Two strictly correlated dipoles in a dome-shaped dot

In the continuous plane, two dipoles have a density ρ ∝ (1 − r²/4)^(3/2) for r < 2. Pairs at distance d repel with w = 1/d³. V is the least mean repulsion of any plan, a joint distribution of the two positions with density ρ.

Bounds on the repulsion are rounded outwards (lower ones down, upper ones up). Gaps come from the printed numbers.

The distance is at most r₁ + r₂, with equality on opposite sides of the centre. Its mean is therefore at most ∫rρ ≈ 1.963, and as w is falling and convex, V ≥ w(∫rρ) ≥ 0.132. Convexity also makes it best to match small radii with large ones, since swapping partners brings two distances closer together whenever one pair has both larger radii. With N(r) the mean number within r, the optimal plan has N(r₁) = t and N(r₂) = 2 − t, for t uniform in (0, 1). The two radii meet at r = 0.984.

To bound its energy, cut t into K equal slices. Since w is convex, a pair's mean repulsion in a slice is at least w at its mean distance (Jensen), and at most the chord of w there, drawn across all distances that the positions' ranges allow (w at the least, if they are unbounded). For K = 5, with the chords from unrounded radii:
t | inner radius | outer radius | mean distance | repulsion ≥ | ≤
0 to 0.2 | 0 to 0.406 | 1.55 to 2.00 | 0.2691 + 1.689 | 0.1331 | 0.1745
0.2 to 0.4 | 0.406 to 0.584 | 1.38 to 1.55 | 0.49966 + 1.4606 | 0.1327 | 0.1394
0.4 to 0.6 | 0.584 to 0.729 | 1.24 to 1.38 | 0.65855 + 1.3056 | 0.1319 | 0.1363
0.6 to 0.8 | 0.729 to 0.860 | 1.11 to 1.24 | 0.79531 + 1.1715 | 0.1314 | 0.1349
0.8 to 1 | 0.860 to 0.984 | 0.984 to 1.11 | 0.9222 + 1.046 | 0.1311 | 0.1344

Averaging over the slices, with the last upper bound standing for V in gap/V:
K | V ≥ | V ≤ | gap/V | time
1 | 0.132 | 0.554 | 319% | <0.01 s
2 | 0.132 | 0.207 | 57% | <0.01 s
5 | 0.13204 | 0.14390 | 9.0% | <0.01 s
20 | 0.13210 | 0.13299 | 0.67% | 0.03 s
100 | 0.132105 | 0.132151 | 0.035% | 0.1 s
500 | 0.13210586 | 0.13210822 | 0.0018% | 0.7 s

The dual certificate is the Kantorovich potential u, with u′(r) = w′(r + f), where f is the partner's radius, and u(∞) = 0. Then u(r₁) + u(r₂) − w(d) is greatest on the plan, where it equals 0.529, so V = ∫ρu − 0.529. Uncertified values:
r | N(r) | f | w(r + f) | u(r) | u(f)
0.09 | 0.010 | 1.875 | 0.132 | 0.511 | 0.149
0.2 | 0.050 | 1.76 | 0.133 | 0.488 | 0.173
0.35 | 0.150 | 1.61 | 0.133 | 0.458 | 0.204
0.5 | 0.298 | 1.46 | 0.133 | 0.427 | 0.234
0.62 | 0.446 | 1.343 | 0.132 | 0.403 | 0.258
0.73 | 0.601 | 1.236 | 0.132 | 0.381 | 0.279
0.83 | 0.753 | 1.14 | 0.131 | 0.361 | 0.299
0.92 | 0.896 | 1.05 | 0.131 | 0.343 | 0.317
1 | 1.026 | 0.968 | 0.131 | 0.327 | 0.333
1.2 | 1.345 | 0.766 | 0.132 | 0.287 | 0.373
1.4 | 1.629 | 0.562 | 0.132 | 0.246 | 0.415
1.6 | 1.844 | 0.357 | 0.133 | 0.206 | 0.456